Frustrating spins 1/2 on a polyhedron of 8 triangles and 6 quadrilaterals

All 12 sites have spin s = 1/2. H = Σ J Sᵢ·Sⱼ over 24 bonds:
J = 1 on 1–2, 2–3, 2–5, 2–10, 3–6, 3–9, 4–6, 5–6, 5–11, 6–7, 7–9, 7–11, 8–9, 9–10, 10–11, 11–12
J = x on 1–3, 1–5, 3–4, 4–5, 7–8, 7–12, 8–10, 10–12
As x rises from 0, bound the first point x* at which the ground state's total spin changes.

Bounds are rounded outwards (lower ones down, upper ones up), and the intercepts and slopes of the states' lines are rounded up. Percentages come from the printed bounds.

Write H = A + xB. For x ≤ 0, Lieb–Mattis applies to the sublattices {1,3,4,5,7,8,10,12} and {2,6,9,11}, of spins 8×1/2 = 4 and 4×1/2 = 2, so S = 2. Let E be the lowest energy with S = 2, and F that of the other 6 sectors. Certified diagonalization (<0.1 s) gives, at x = 0:
S | multiplets | energy ≥ | slope ⟨B⟩ ≤
0 | 132 | −5.063 | −0.117
1 | 297 | −5.360 | 0.744
2 | 275 | −5.760 | 1.760
3 | 154 | −4.174 | 1.622
4 | 54 | −2.097 | 1.579
5 | 11 | 0.677 | 1.756
The one sector left out has energy ≥ 3.999.

Split B into solvable pieces, with S(…) summing spins:
  S(1,4)·S(3,5) ≥ −1×(1 + 1) = −2; likewise S(7,10)·S(8,12)
So B ≥ −2×2 = −4. By Weyl, F ≥ −5.36 − 4x while E's state at x = 0 gives E ≤ −5.759 + 1.76x, so x* ≥ 0.399/5.76 ≥ 0.0692.

E and F are concave, so they lie above their chords and below their states' lines ⟨A⟩ + x⟨B⟩. The spin holds while one of E's lines is under F's chords, and has changed once one of F's lines is under E's chords. A coarse scan first finds the spin changed at x = 0.5, so start there.
x = 0.5: E ≥ −4.986 with line −5.382 + 0.795x, and F ≥ −5.225 (S = 0) with line −4.819 − 0.81x.
  −5.759 + 1.76x minus F's chord is −0.399 at 0 and 0.346 at 0.5, so x* ≥ 0.5×0.399/0.745 ≥ 0.26.
  −4.819 − 0.81x minus E's chord is 0.941 at 0 and −0.238 at 0.5, so x* ≤ 0.5×0.941/1.179 ≤ 0.40.
x = 0.3: E ≥ −5.252 with line −5.726 + 1.585x, and F ≥ −5.164 (S = 1) with line −5.318 + 0.516x.
  [0, 0.3] is safe: at worst, at 0.3, −5.250 < −5.164.
  −5.726 + 1.585x minus F's chord is −0.0865 at 0.3 and 0.2915 at 0.5, so x* ≥ 0.3 + 0.2×0.0865/0.378 ≥ 0.345.
  −4.819 − 0.81x minus E's chord is 0.19 at 0.3 and −0.238 at 0.5, so x* ≤ 0.3 + 0.2×0.19/0.428 ≤ 0.389.
x = 0.4: E ≥ −5.102 with line −5.658 + 1.393x, and F ≥ −5.153 (S = 0) with line −4.896 − 0.638x.
  −5.658 + 1.393x minus F's chord is −0.0761 at 0.3 and 0.0522 at 0.4, so x* ≥ 0.3 + 0.1×0.0761/0.1283 ≥ 0.359.
  −4.896 − 0.638x minus E's chord is 0.1646 at 0.3 and −0.0492 at 0.4, so x* ≤ 0.3 + 0.1×0.1646/0.2138 ≤ 0.377.
x = 0.37: E ≥ −5.1442 with line −5.6881 + 1.4702x, and F ≥ −5.1418 (S = 1) with line −5.1959 + 0.1465x.
  [0.3, 0.37] is safe: at worst, at 0.37, −5.144 < −5.142.
  −5.6881 + 1.4702x minus F's chord is −0.002326 at 0.37 and 0.05298 at 0.4, so x* ≥ 0.37 + 0.03×0.002326/0.055306 ≥ 0.3712.
  −5.1959 + 0.1465x minus E's chord is 0.002505 at 0.37 and −0.0353 at 0.4, so x* ≤ 0.37 + 0.03×0.002505/0.037805 ≤ 0.3720.

So 0.3712 ≤ x* ≤ 0.3720. The width is 0.22% of the lower end, and Weyl's bound reached 19% of that end. To first order in x, S = 0 would cross at (−5.063 + 5.76)/(1.76 + 0.117) ≈ 0.371. Classical spins start to cant near 0.333. Further diagonalization finds a ground state with S = 1 at x = 0.373; S = 0 at x = 0.5; S = 2 at x = 1, 1.5, 2, 3, 5 and 10.